Levels of a sum of two powers in two dimensions, bounded by its classical partition function

In the continuum in two dimensions, H = −∇² + V(r) (ħ = 1, mass ½), with V(r) = r + 15√r. Bound the lowest level E for |m| = 0, 1, 2, 5, 6, 8 and 9, from integrals of the Boltzmann factor e^(−tV). Errors, in brackets, are relative to the kinetic energy.

Bounds are rounded outwards (lower ones down, upper ones up). Errors come from the printed numbers, unless stated otherwise.

Dividing out r^|m| makes each of these levels a ground state in D = 2 + 2|m| dimensions. There the classical partition function is Z = cJ/t^(D/2), with J = ∫r^(D−1) e^(−tV) dr and c = 2^(1−D)/Γ(D/2). Golden–Thompson gives e^(−tE) ≤ Z for every t (Symanzik's bound). One can instead bound the kinetic energy by the density's entropy (log-Sobolev), and then use Gibbs' variational principle. That raises the bound to E ≥ (D ln(e/2) − ln Z)/t, which is exact for an oscillator. For comparison, Hardy's inequality gives E ≥ min[V + 0.25(D − 2)²/r²]. From above, ψ = e^(−tV/2) has the energy ⟨V⟩ + 0.25t²⟨V′²⟩, where V′ = 7.5/√r + 1. Integrals are enclosed in interval arithmetic, and errors are measured from the middle of a validated node count's interval.

For m = 0, D = 2, c = 1/2 and 13.760 < E < 13.761, with a kinetic energy near 2.86.
- Symanzik, at t = 0.41: J ≈ 0.006900 and ln Z ≈ −4.778, so E ≥ 11.65 (74%).
- Log-Sobolev, at t = 0.36: J ≈ 0.01133, so tE is at least about 0.614 + 4.152, and E ≥ 13.23 (19%). Numerically, Gibbs' step causes 86% of the unrounded error.
- The trial state, at t = 0.27: ⟨V⟩ ≈ 13.898 and ⟨V′²⟩ ≈ 210.29, so E ≤ 17.74 (139%).

The log-Sobolev bound in the other sectors:
|m| | c | t | J | ln Z | lower
1 | 1/8 | 0.51 | 0.0004980 | −8.338 | 18.75 (10%)
2 | 1/64 | 0.62 | 0.00007354 | −12.242 | 22.71 (7.1%)
5 | 1/245760 | 0.9 | 3.400×10⁻⁶ | −24.372 | 31.17 (3.5%)
6 | 1/5898240 | 0.97 | 2.951×10⁻⁶ | −28.110 | 33.40 (3.1%)
8 | 1/5284823040 | 1.1 | 4.287×10⁻⁶ | −35.606 | 37.39 (2.4%)
9 | 1/190253629440 | 1.2 | 2.057×10⁻⁶ | −40.889 | 39.18 (2.3%)

The other two lower bounds, the trial state's upper bound, and the true level with its uncertified kinetic energy:
|m| | Hardy | Symanzik | trial state | E between | ⟨T⟩
1 | 14.97 (104%) | 16.49 (67%) | 21.41 (56%) | 19.165 and 19.166 | 4.02
2 | 19.99 (63%) | 19.95 (64%) | 24.74 (35%) | 23.056 and 23.057 | 4.87
5 | 29.46 (29%) | 27.32 (61%) | 32.46 (16%) | 31.408 and 31.409 | 6.73
6 | 31.85 (25%) | 29.28 (60%) | 34.58 (13%) | 33.626 and 33.627 | 7.24
8 | 36.05 (19%) | 32.74 (59%) | 38.42 (10%) | 37.581 and 37.582 | 8.14
9 | 37.93 (17%) | 34.30 (59%) | 40.13 (8.8%) | 39.375 and 39.376 | 8.55

Hardy beats Symanzik for |m| = 2, 5, 6, 8 and 9, but never beats log-Sobolev here.